Bounds along a uniform stretch of BeHeH⁵⁺ (isosceles triangle with apex angle 90°)

Two electrons move in the continuum around fixed nuclei: Be and He are each a distance R from H, at an angle of 90°. In atomic units Ĥ = h₁ + h₂ + 1/r₁₂ + 11.6568…/R, with h = −∇²/2 − 4/r_Be − 1/r_H − 2/r_He, and the last term of Ĥ is the Coulomb energy among the centres. The point group is Cs, with Be at (0.52, 0, 0)R, H at (−0.32, −0.55, 0)R and He at (−0.87, 0.28, 0)R. Enclose the lowest singlet and triplet at R = 0.6, 1 and 2, and the two-electron levels between those sizes.

Bounds are rounded outwards (lower ones down, upper ones up), with a²L rounded down and the tangents' coefficients up. Gaps come from the printed numbers.

Certified lower bounds on the lowest few levels of h are:

R | 1a′ | 2a′ | 3a′ | 4a′ | 1a″
0.6 | −12.206 | −7.087 | −5.145 | −4.104 | −4.850
1 | −10.452 | −6.015 | −4.464 | −3.561 | −4.113
2 | −9.233 | −4.079 | −3.566 | −3.204 | −3.175

The electrons' repulsion is positive, so filling those levels gives a lower bound, called bare. Bazley's bound restores part of the repulsion, by the Cauchy–Schwarz inequality 1/r₁₂ ≥ (Q r₁₂ Q)⁻¹ on a set Q of orbital pairs. Correlated Gaussians give the upper bound. If that lies below Bazley's bound ρ on the next level of the same symmetry (or a later one, if several are treated together), their residual, weighted by the inverse kinetic energy, gives a third lower bound (Temple and Lehmann). The lowest singlet has no node and so is totally symmetric, while for other spins the lower bounds are taken over every symmetry and Gaussians are tried in the likeliest. The leading configurations' weights are uncertified. These first tables omit the Coulomb energy among the centres, and give in brackets the gap to the upper bound as a share of the trial function's mean electron repulsion W.

R | lowest singlet found | W | bare | Bazley | ρ | best enclosure
0.6 | ¹A′ (1a′)² 98% | 2.146 | −24.412 | −22.285 (8.6%) | −17.799 | [−22.1009391, −22.1008818] (0.0027%)
1 | ¹A′ (1a′)² 97% | 2.142 | −20.904 | −18.789 (9.2%) | −15.524 | [−18.5913995, −18.5913720] (0.0013%)
2 | ¹A′ (1a′)² 98% | 2.188 | −18.466 | −16.340 (12%) | −12.886 | [−16.0758479, −16.0758277] (0.00092%)

R | lowest triplet found | W | bare | Bazley | ρ | best enclosure
0.6 | ³A′ 1a′ 2a′ over 99% | 1.119 | −19.293 | −18.164 (2.6%) | −16.269 | [−18.135172, −18.134791] (0.034%)
1 | ³A′ 1a′ 2a′ 99% | 0.808 | −16.467 | −15.642 (1.4%) | −14.017 | [−15.630728, −15.630478] (0.031%)
2 | ³A′ 1a′ 2a′ 96%, 1a′ 3a′ 3% | 0.401 | −13.312 | −12.890 (11%) | −12.153 | [−12.844748, −12.844495] (0.063%)

R | triplet − singlet with Bazley's bounds | with the best
0.6 | [3.9368818, 4.150209] | [3.9657098, 3.9661481]
1 | [2.9493720, 3.158522] | [2.9606440, 2.9609215]
2 | [3.1858277, 3.495505] | [3.2310797, 3.2313529]

Scaling lengths by R turns R²Ĥ into a kinetic energy plus R times a fixed potential, so for the total energy R²E is concave. At each size a, adding the centres' unrounded energy gives totals L ≤ E ≤ U. Chords of a²L bound R²E from below, and the trial function, of kinetic energy T, gives the tangent a²T + a(U − T)R from above. U is raised by 0.0001, which covers the rounding of T for R ≥ a/2.

a | singlet [L, U] | T | a²L | tangent | halfway to the next size
0.6 | [−2.6729, −2.6726] | 13.5734 | −0.9623 | 4.8865 − 9.7476R | E(0.8) ∈ [−6.2, −4.5]
1 | [−6.9346, −6.9344] | 13.3703 | −6.9346 | 13.3703 − 20.3047R | E(1.5) ∈ [−10.7, −7.6]
2 | [−10.2475, −10.2473] | 13.6361 | −40.9900 | 54.5444 − 47.7668R | —

a | triplet [L, U] | T | a²L | tangent | halfway to the next size
0.6 | [1.2929, 1.2934] | 13.2318 | 0.4654 | 4.7635 − 7.1630R | E(0.8) ∈ [−2.8, −1.5]
1 | [−3.9739, −3.9735] | 10.8844 | −3.9739 | 10.8844 − 14.8579R | E(1.5) ∈ [−7.2, −5.0]
2 | [−7.0164, −7.0159] | 9.7921 | −28.0656 | 39.1684 − 33.6160R | —